Two-dimensional OH⁸⁺ at a bond length of 0.05: a lower bound from the local energy, built term by term

An electron moves in the xz plane around two fixed nuclei on the z axis: A, of charge 8, at z = −0.025, and B, of charge 1, at z = 0.025. Its distances are a from A and b from B. E is the ground-state energy. In atomic units, without the constant Coulomb energy between A and B,
  H = −∇²/2 + V, with V = −8/a − 1/b.
A large variational calculation gives E ≈ −148.135 (computed), and the continuum starts at 0. The task is to prove a lower bound without a basis set.

The configurations are |a − b| ≤ 0.05 ≤ a + b. Let c = (a² + b² − 0.0025)/(2ab), the cosine of the angle between the directions to A and B. The lowest state is unique and has no nodes, so it is a function of a and b. With Δ = ∇²,
  |∇a|² = 1, |∇b|² = 1, ∇a·∇b = c, Δa = 1/a, Δb = 1/b.

The local energy of φ = exp(−S) is
  W = Hφ/φ = V + ΔS/2 − |∇S|²/2.
For any state ψ of this form, integration by parts gives ⟨ψ|H − W|ψ⟩ = ∫|∇ψ − ψ∇φ/φ|²/2 ≥ 0, so E ≥ inf W (Barta's inequality). Here S must be finite inside the region. It may have cusps, but no kink across a line, which would add a delta function to W. W is concave in the coefficients of S, so optimizing them is a convex problem with one constraint for each configuration, and only a few constraints are active. Adding a multiple of f to S changes W at the rate Δf/2 − ∇S·∇f. It can raise the best bound by at most its coefficient times the sum of these rates, weighted by the active constraints' Lagrange multipliers. Limits are for ε → 0⁺. Where W diverges, the constraint is that its leading coefficient is not negative, and the rates are those of that coefficient. The rates use the printed coefficients. Multipliers and optimized values are only computed. The multipliers add up to 1, apart from those where W diverges, and negligible ones are left out. “Proved” means that W ≥ the bound, with its denominators cleared, was verified rigorously for all configurations by Bernstein subdivision. Proved bounds are rounded down, and the gaps and their percentages come from the bounds and E as printed.

Start with S = αa + βb, for which
  W = (α − 16)/(2a) + (β − 2)/(2b) − α²/2 − β²/2 − αβc.
With β = 2 and α = 16, E ≥ −162 is proved, which leaves a gap of 14 to the computed E.
At the optimum, the active constraints are:
  (1) a = 0.1, b = 0.15 (on the axis, on the side of A): W = −α²/2 − αβ − β²/2 + 5α + 10β/3 − 260/3, multiplier 1
  (2) a = 0.05 + ε, b = ε (at B): εW → β/2 − 1, multiplier 29
  (3) a = ε, b = 0.05 + ε (at A): εW → α/2 − 8, multiplier 26
Constraint (1) lies on a = b − 0.05, where
  W = (β − 2)/(2b) − (α + β)²/2 + 10(α − 16)/(20b − 1).

Each new term comes from a scan of simple ones, with constants sized from the variational wave function. Every candidate in turn is added, with all the coefficients roughly optimized, and one is picked by how much of the gap it closes, with a penalty for a long Δf. The other candidates shown are sampled afterwards, favouring those that gain, but leaving out any that beat it or nearly tie. Pairs of the candidates shown are tried too, though some may be skipped. A pair is kept only if it looks clearly better than those tried that include the term picked and have no tiny coefficient. The search also tries dropping a term that it added earlier, or changing any constant in it. These tries are reported only when they are adopted.

Round 1. About 40 candidates are tried for a term γf, including these:
  f = ab/(0.05 + a + b), Δf = −(1 − 800a² + 800ab − 800b² − 8000a³ − 8000b³)/(20ab(1 + 20a + 20b)²).
  f = ln(0.07 − a + b), Δf = −1/(a(0.07 − a + b)) + 1/(b(0.07 − a + b)) + 2(c − 1)/(0.07 − a + b)².
  f = ab, Δf = a/b + b/a + 2c. It makes ε²W → −2γ² at a = 1/ε + 0.05, b = 1/ε, so γ = 0.
  f = ln(0.25 − a + b), Δf = −1/(a(0.25 − a + b)) + 1/(b(0.25 − a + b)) + 2(c − 1)/(0.25 − a + b)².
With all the coefficients optimized again:
  f | rates at (1), (2), (3) | weighted sum | best γ | bound
  ab/(0.05 + a + b) | −6.8, 0.25, 0.25 | 7.0 | 2.6 | −152.8
  ln(0.07 − a + b) | −14, 25, −4.2 | 600 | 0.049 | −154.6
  ln(0.25 − a + b) | −5.6, 2.5, −1.7 | 23 | 0.73 | −149.9
Keep ln(0.25 − a + b), so that S = αa + βb + γ ln(0.25 − a + b).
With γ = 0.73, β = −1.56 and α = 18.55, E ≥ −149.95 is proved, which leaves a gap of 1.8.
At the optimum, the active constraints are:
  (1) a = 0.027, b = 0.06 (on the side of A): multiplier 0.84
  (2) a = 0.069, b = 0.019 (on the axis, on the side of B): multiplier 0.16
Constraint (2) lies on a = 0.05 + b, where
  W = (β + 5γ − 2)/(2b) − (α + β)²/2 + 10(α − 5γ − 16)/(1 + 20b).

Round 2. About 40 candidates are tried for a term δf, including these:
  f = (a − b)⁴, Δf = 4(a − b)³/a − 4(a − b)³/b + 24(1 − c)(a − b)².
  f = ln(a + b), Δf = 1/(400ab(a + b)²).
  f = b²/(0.2 + b), Δf = 4/(0.2 + b) − 5b/(0.2 + b)² + 2b²/(0.2 + b)³.
  f = ln(0.05 + a + b), Δf = 1/(ab(1 + 20a + 20b)).
With all the coefficients optimized again:
  f | rates at (1), (2) | weighted sum | best δ | bound
  (a − b)⁴ | 0.0052, −0.0095 | 0.0028 | 35 | −149.84
  ln(a + b) | −200, −260 | −210 | −0.0065 | −148.72
  b²/(0.2 + b) | 1.6, 5.4 | 2.2 | 0.48 | −149.24
  ln(0.05 + a + b) | −81, −110 | −86 | −0.018 | −148.43
Keep ln(0.05 + a + b), so that S = αa + βb + γ ln(0.25 − a + b) + δ ln(0.05 + a + b).
With δ = −0.0177, γ = 0.705, β = −1.348 and α = 18.546, E ≥ −148.44 is proved, which leaves a gap of 0.31.
At the optimum, the active constraints are:
  (1) a = 0.046, b = 0.079 (on the side of A): multiplier 0.8793
  (2) a = 0.0085, b = 0.0415 (between A and B, on the side of A): multiplier 0.12
  (3) a = 0.09, b = 0.04 (on the axis, on the side of B): multiplier 0.0007
  (4) a = 0.05 + ε, b = ε (at B): εW → β/2 + 5γ/2 + 5δ − 1, multiplier 6.9
Constraint (2) lies on a = 0.025 + 0.5ℓ, b = 0.025 − 0.5ℓ for some ℓ, where
  W = 20(α + 10δ − 16)/(1 + 20ℓ) − 80γ/((1 + 20ℓ)(1 − 4ℓ)) + 20(β + 10δ − 2)/(1 − 20ℓ) + 80γ/((1 − 20ℓ)(1 − 4ℓ)) − 32γ/(1 − 4ℓ)² − (α − β − 8γ/(1 − 4ℓ))²/2.

Round 3. About 35 candidates are tried for a term ηf, including these:
  f = b²/(0.03 + b), Δf = 4/(0.03 + b) − 5b/(0.03 + b)² + 2b²/(0.03 + b)³.
  f = b²/(3/1000 + b²), Δf = 4/(3/1000 + b²) − 12b²/(3/1000 + b²)² + 8b⁴/(3/1000 + b²)³.
  f = ab/(0.1 + a + b), Δf = a/(b(0.1 + a + b)) + b/(a(0.1 + a + b)) + 2c/(0.1 + a + b) − a(3 + 2c)/(0.1 + a + b)² − b(3 + 2c)/(0.1 + a + b)² + 4ab(1 + c)/(0.1 + a + b)³.
  f = b²/(0.1 + b), Δf = 4/(0.1 + b) − 5b/(0.1 + b)² + 2b²/(0.1 + b)³.
  f = ab/(a + b), Δf = a/(b(a + b)) + b/(a(a + b)) + 2c/(a + b) − a(3 + 2c)/(a + b)² − b(3 + 2c)/(a + b)² + 4ab(1 + c)/(a + b)³.
  f = (a − b)³, Δf = −3a²/b + 21a + 3b²/a − 21b − 12ac + 12bc.
  f = ln(1/500 + a²), Δf = 4/(1/500 + a²) − 4a²/(1/500 + a²)².
With all the coefficients optimized again:
  f | rates at (1), (2), (3), (4) | weighted sum | best η | bound
  b²/(0.03 + b) | −6.3, 25, −1.1, 0 | −2.5 | no gain (meaning under about 1% of what is left to gain)
  b²/(3/1000 + b²) | −100, 240, −110, 0 | −59 | −0.00016 | −148.427
  ab/(0.1 + a + b) | −2.4, 5.9, −2.1, 0.17 | −0.23 | −0.22 | −148.402
  b²/(0.1 + b) | −3.5, 17, 1.4, 0 | −1.0 | no gain
  ab/(a + b) | −4.7, 11, −4.4, 0.5 | 0.63 | no gain
  (a − b)³ | −0.033, −0.34, −0.052, −0.0038 | −0.096 | −2.8 | −148.201
  ln(1/500 + a²) | −140, 810, −260, 0 | −26 | −0.00020 | −148.427
Keep (a − b)³, so that S = αa + βb + γ ln(0.25 − a + b) + δ ln(0.05 + a + b) + η(a − b)³.
With η = −2.8, δ = −0.018, γ = 0.7124, β = −1.392 and α = 18.5757, E ≥ −148.203 is proved, which leaves a gap of 0.068.
At the optimum, the active constraints are:
  (1) a = 0.038, b = 0.088 (on the axis, on the side of A): multiplier 0.5093
  (2) a = 0.047, b = 0.079 (on the side of A): multiplier 0.31
  (3) a = 0.009, b = 0.041 (between A and B, on the side of A): multiplier 0.1
  (4) a = 0.041, b = 0.009 (between A and B, on the side of B): multiplier 0.08
  (5) a = 0.08, b = 0.05 (on the side of B): multiplier 0.0007

Round 4. About 35 candidates are tried for a term ζf, including these:
  f = ab/(0.5 + a + b), Δf = a/(b(0.5 + a + b)) + b/(a(0.5 + a + b)) + 2c/(0.5 + a + b) − a(3 + 2c)/(0.5 + a + b)² − b(3 + 2c)/(0.5 + a + b)² + 4ab(1 + c)/(0.5 + a + b)³.
  f = a², Δf = 4. It makes ε²W → −2ζ² at a = 1/ε + 0.05, b = 1/ε, so ζ = 0.
  f = (a − b)²/(3/1000 + (a − b)²).
  f = ln(a + b).
  f = (a − b)⁶, Δf = 6(a − b)⁵/a − 6(a − b)⁵/b + 60(1 − c)(a − b)⁴.
With all the coefficients optimized again:
  f | rates at (1), (2), (3), (4), (5) | weighted sum | best ζ | bound
  ab/(0.5 + a + b) | −0.085, −0.45, 1.6, 3.2, −0.44 | 0.23 | 0.14 | −148.171
  (a − b)²/(3/1000 + (a − b)²) | −74, −17, −170, −850, −70 | −130 | −0.00010 | −148.193
  ln(a + b) | −246, −222, 1360, 1360, −217 | 51 | 0.0010 | −148.165
  (a − b)⁶ | −0.000014, 0.0000060, 0.000060, 0.000049, 0.0000039 | 0.0000047 | no gain
Keep ln(a + b), so that S = αa + βb + γ ln(0.25 − a + b) + δ ln(0.05 + a + b) + η(a − b)³ + ζ ln(a + b).
With ζ = 0.001, η = −2.8, δ = −0.0206, γ = 0.712, β = −1.3834 and α = 18.5809, E ≥ −148.166 is proved, which leaves a gap of 0.031.
At the optimum, the active constraints are:
  (1) a = 0.052, b = 0.102 (on the axis, on the side of A): multiplier 0.485
  (2) a = 0.06, b = 0.092 (on the side of A): multiplier 0.18
  (3) a = 0.013, b = 0.045 (on the side of A): multiplier 0.18
  (4) a = 0.045, b = 0.014 (on the side of B): multiplier 0.14
  (5) a = 0.004, b = 0.054 (on the axis, on the side of A): multiplier 0.01
  (6) a = 0.09, b = 0.06 (on the side of B): multiplier 0.005

Round 5. About 30 candidates are tried for a term κf, including these:
  f = ln(0.07 − a + b).
  f = a². It makes ε²W → −2κ² at a = 1/ε + 0.05, b = 1/ε, so κ = 0.
  f = ln(1/200 + ab), Δf = −(1 − 800a² − 800b²)/(2ab(1 + 200ab)²).
  f = b²/(0.01 + b²), Δf = 4/(0.01 + b²) − 12b²/(0.01 + b²)² + 8b⁴/(0.01 + b²)³.
With all the coefficients optimized again:
  f | rates at (1), (2), (3), (4), (5), (6) | weighted sum | best κ | bound
  ln(0.07 − a + b) | −39, −22, −210, 250, −960, 27 | −35 | −0.00038 | −148.152
  ln(1/200 + ab) | −150, −140, 140, 220, 1200, −130 | −31 | −0.00064 | −148.160
  b²/(0.01 + b²) | −84, −75, 110, 190, −43, −45 | −8.5 | no gain
Keep ln(0.07 − a + b), so that S = αa + βb + γ ln(0.25 − a + b) + δ ln(0.05 + a + b) + η(a − b)³ + ζ ln(a + b) + κ ln(0.07 − a + b).
With κ = −0.00038, ζ = 0.001, η = −2.97, δ = −0.0207, γ = 0.71558, β = −1.39382 and α = 18.59173, E ≥ −148.1524 is proved, which leaves a gap of 0.017.

In all, S = 18.59173a − 1.39382b + 0.71558 ln(0.25 − a + b) − 0.0207 ln(0.05 + a + b) − 2.97(a − b)³ + 0.001 ln(a + b) − 0.00038 ln(0.07 − a + b)
gives E ≥ −148.1524. The gap is 0.13% of the first one, and 0.012% of the binding energy. Optimized, all the terms give −148.1519, and leaving out one that was added earlier would give:
  without ln(0.25 − a + b): −151.0
  without ln(0.05 + a + b): −148.48
  without (a − b)³: −148.330
  without ln(a + b): −148.188